Bounds on the lowest ²B₂ and ⁴B₂ levels of three electrons on three charges 5/4 (isosceles triangle with apex angle 120°, R = 2.5 bohr)

Three electrons move in the continuum around fixed point charges: X(1) and X(3) are each a distance R from X(2), at an angle of 120°, where R = 2.5. In atomic units Ĥ = h₁ + h₂ + h₃ + 1/r₁₂ + 1/r₁₃ + 1/r₂₃, with h = −∇²/2 − (5/4)/r_X(1) − (5/4)/r_X(2) − (5/4)/r_X(3). Energies omit the Coulomb energy among the centres, 2·(25/16)/2.5 + (25/16)/4.33 ≈ 1.611. The point group is C2v, with X(1) at (0, 2.17, −0.42), X(2) at (0, 0, 0.83) and X(3) at (0, −2.17, −0.42). In each of the sectors ²B₂ (transforming like y) and ⁴B₂, the levels are E₀ ≤ E₁ ≤ …, with each multiplet counted once. Enclose E₀.

Bounds are rounded outwards (lower ones and ρ down, upper ones up). Percentage gaps come from the printed numbers.

The simplest bound unites the centres. With the hydrogen-like g_A = −∇²/2 − 3.75/r_A, h = (1/3)g_X(1) + (1/3)g_X(2) + (1/3)g_X(3), so dropping the repulsion and filling each g's shells gives at least −15.8203125 for doublets (1s² 2s) and −10.546875 for quartets (1s 2s 2p). The states of h below −0.345 are counted by the eigenvalues above 1 of its Birman–Schwinger kernel. Expanding that in 1518 Sturmians, with a bound on the rest, shows that eigenvalue number 29 is at most 0.984, so there are only 28: 12×a₁ + 7×b₂ + 6×b₁ + 3×a₂. Gaussian orbitals |i⟩ approximate those, and 3×b₁ + 3×b₂ + 5×a₁ + a₂ more allow for correlation. Bounds on their residuals prove h ≥ Σ eᵢ|i⟩⟨i| − 0.345(1 − P), where P projects on all 40. These are the main ones used below, with their radius about the centre of charge, their mean inverse distance from each kind of centre (which shows where they sit) and their e:

orbital | √⟨r²⟩ | ⟨1/r_X(1)⟩ | ⟨1/r_X(2)⟩ | e
1a₁ | 1.65 | 0.50 | 1.06 | −1.8550
1b₂ | 2.40 | 0.78 | 0.43 | −1.5570
2a₁ | 2.33 | 0.68 | 0.74 | −1.3964
1b₁ | 2.65 | 0.35 | 0.46 | −0.9707
3a₁ | 2.7 | 0.40 | 0.43 | −0.9403
2b₂ | 3.2 | 0.38 | 0.42 | −0.7774
4a₁ | 3.7 | 0.31 | 0.37 | −0.7717
1a₂ | 3.5 | 0.34 | 0.32 | −0.7178
3b₂ | 4.6 | 0.31 | 0.28 | −0.6574
5a₁ | 3.9 | 0.29 | 0.36 | −0.6365

Without repulsion a configuration has its bare energy, the sum of its e. Bazley's projection restores part of the repulsion: by Cauchy–Schwarz, 1/r₁₂ is at least the operator that is (Q r₁₂ Q)⁻¹ on a set Q of orbital pairs and 0 elsewhere. One use of it is to split Ĥ into pairs, as half the sum of hᵢ + hⱼ + 2/rᵢⱼ. Each term is then above −2.783 (³B₂) as a triplet and −2.823 (¹A₁) as a singlet. That gives (3/4)(−2.783 − 2.823) ≥ −4.205 for doublets, which have on average 3/2 pairs of each kind, and (3/2)(−2.783) ≥ −4.175 for quartets, whose three pairs are all triplets. With the three projected repulsions kept together, a state with an electron outside P is only known to lie above the other two electrons' bound plus that electron's −0.345. That is a ceiling on the bounds, at −3.191 − 0.345 = −3.536 for doublets and −3.080 − 0.345 = −3.425 for quartets. With all pairs in Q, the sectors with the lowest bounds are:

sector | lowest configuration | bare | configurations | E₀ ≥
²B₂ | (1a₁)² 1b₂ | −1.8550 − 1.8550 − 1.5570 = −5.2670 | 5414 | −4.022
²A₁ | (1a₁)² 2a₁ | −1.8550 − 1.8550 − 1.3964 = −5.1064 | 5701 | −3.895
²B₁ | (1a₁)² 1b₁ | −1.8550 − 1.8550 − 0.9707 = −4.6807 | 5245 | ceiling
²A₂ | (1a₁)² 1a₂ | −1.8550 − 1.8550 − 0.7178 = −4.4278 | 4960 | ceiling
⁴B₂ | 1a₁ 1b₂ 2a₁ | −1.8550 − 1.5570 − 1.3964 = −4.8084 | 2512 | −3.812
⁴A₂ | 1a₁ 1b₂ 1b₁ | −1.8550 − 1.5570 − 0.9707 = −4.3827 | 2402 | ceiling
⁴B₁ | 1a₁ 2a₁ 1b₁ | −1.8550 − 1.3964 − 0.9707 = −4.2221 | 2447 | ceiling
⁴A₁ | 1a₁ 2a₁ 3a₁ | −1.8550 − 1.3964 − 0.9403 = −4.1917 | 2519 | ceiling

The next bare energies in ²B₂ are 1a₁ 1b₂ 2a₁ at −4.8084, (1a₁)² 2b₂ at −4.4874 and (1a₁)² 3b₂ at −4.3674. The next bare energies in ⁴B₂ are 1a₁ 1b₂ 3a₁ at −4.3523, 1a₁ 1b₂ 4a₁ at −4.1837 and 1a₁ 1b₂ 5a₁ at −4.0485. With Q limited to pairs of the lowest orbitals (40 s in all), the ceiling and the first two levels' bounds are:

orbitals | ²B₂ ceiling | E₀ ≥ | E₁ ≥ | ⁴B₂ ceiling | E₀ ≥ | E₁ ≥
2 | −3.597 | −4.496 | −4.367 | −3.597 | −4.496 | −4.040
3 | −3.559 | −4.074 | −4.035 | −3.440 | −4.035 | −3.867
4 | −3.558 | −4.072 | −4.035 | −3.440 | −4.035 | −3.867
6 | −3.554 | −4.063 | −3.867 | −3.435 | −3.862 | −3.851
9 | −3.550 | −4.053 | −3.740 | −3.432 | −3.843 | −3.723
13 | −3.549 | −4.051 | −3.633 | −3.431 | −3.837 | −3.604
28 | −3.546 | −4.045 | −3.561 | −3.430 | −3.832 | ceiling
34 | −3.542 | −4.035 | ceiling | −3.428 | −3.821 | ceiling
40 | −3.536 | −4.022 | ceiling | −3.425 | −3.812 | ceiling

For a normalized ψ of K symmetrized correlated Gaussians, λ = ⟨Ĥ⟩ is an upper bound and r = (Ĥ − λ)ψ is the residual. If λ < ρ ≤ E₁, then (Ĥ − E₀)(Ĥ − ρ) ≥ 0, which gives Temple's E₀ ≥ λ − ‖r‖²/(ρ − λ). Even with half its kinetic energy, h is certified to stay above −2.8. So with T the electrons' kinetic energy and any s > 0, Ĥ + c ≥ (T + s)/2 for c = 8.4 + s/2. Dividing the product by Ĥ + c discounts the residual's short wavelengths, and gives the weighted bound E₀ ≥ λ − μ(ρ + c)/(ρ − λ) for a certified μ ≥ 2⟨r|(T + s)⁻¹|r⟩. Both norms are rounded up far enough to cover the rounding of λ.

²B₂ has ρ = −3.536, s = 2 and c = 9.4:

K | λ | ‖r‖² | μ | Temple's bound | weighted bound | seconds
4 | −3.903 | 1.88 | 0.140 | −9.03 | −6.140 | 0.4
8 | −3.953 | 1.44 | 0.0633 | −7.41 | −4.844 | 0.9
16 | −3.982 | 0.964 | 0.0254 | −6.15 | −4.316 | 2.0
32 | −3.992 | 0.722 | 0.0106 | −5.58 | −4.129 | 4.9
64 | −3.9962 | 0.357 | 0.00284 | −4.772 | −4.0324 | 19
128 | −3.99732 | 0.198 | 0.000750 | −4.427 | −4.00686 | 67
256 | −3.99757 | 0.107 | 0.000159 | −4.230 | −3.99960 | 290

In the last row ρ − λ = 0.46157, so the weighted bound subtracts 0.000159·5.864/0.46157 ≤ 0.00203.

⁴B₂ has ρ = −3.425, s = 2 and c = 9.4:

K | λ | ‖r‖² | μ | Temple's bound | weighted bound | seconds
2 | −3.640 | 2.29 | 0.215 | −14.3 | −9.615 | 0.2
4 | −3.748 | 1.73 | 0.0731 | −9.11 | −5.101 | 0.3
8 | −3.777 | 1.24 | 0.0284 | −7.30 | −4.260 | 0.7
16 | −3.790 | 0.832 | 0.0104 | −6.07 | −3.961 | 1.8
32 | −3.7949 | 0.426 | 0.00302 | −4.95 | −3.8437 | 5.3
64 | −3.7961 | 0.257 | 0.000764 | −4.489 | −3.8085 | 19
128 | −3.79646 | 0.132 | 0.000166 | −4.152 | −3.79914 | 78

In the last row ρ − λ = 0.37146, so the weighted bound subtracts 0.000166·5.975/0.37146 ≤ 0.00268.

Here are the lower bounds together. In brackets is each one's gap to the best upper bound, relative to the ionization energy (the ion's ground energy, from a separate trial function, less this level's upper bound: −3.176 + 3.997 = 0.821 for ²B₂) and the mean electron repulsion (0.962 for ⁴B₂).

method | ²B₂ | ⁴B₂
united centres | −15.821 (1440%) | −10.547 (702%)
bare | −5.2670 (155%) | −4.8084 (105%)
pairs | −4.205 (25%) | −4.175 (39%)
Bazley, 40 orbitals | −4.022 (3.0%) | −3.812 (1.6%)
Temple | −4.230 (28%) | −4.152 (37%)
weighted | −3.99960 (0.25%) | −3.79914 (0.28%)
E₀ ∈ | [−3.99960, −3.99757] | [−3.79914, −3.79646]

⁴B₂ − ²B₂ is in [0.19843, 0.20314], and the first row whose bound on ⁴B₂ proves that order is "Bazley, 40 orbitals". Adding at most 1.611 for the centres puts ²B₂ below −2.386, at least 0.042 below separated centres with one 1s electron on a charge 5/4, one 1s electron on another charge 5/4 and one 1s electron on another charge 5/4 (−25/32 − 25/32 − 25/32 = −2.34375), which is not the only way to break up. Adding at least 1.610 for the centres puts ⁴B₂ above −2.190, at least 0.153 above separated centres with one 1s electron on a charge 5/4, one 1s electron on another charge 5/4 and one 1s electron on another charge 5/4. The lowest doublet is ²B₂, as the same methods give ²A₁ ≥ −3.895 and at least −3.536 in every other sector. The lowest quartet is ⁴B₂, as the same methods give at least −3.425 in every other sector. The last trial functions have these means, which are not bounds (Σ runs over the electrons or their pairs, and equivalent centres are averaged):

state | kinetic energy | r₁₂ | Σ1/rᵢⱼ | Σ1/r_X(1) | Σ1/r_X(2)
²B₂ | 2.142 | 3.32 | 1.099 | 1.867 | 2.056
⁴B₂ | 2.655 | 3.58 | 0.962 | 1.911 | 2.109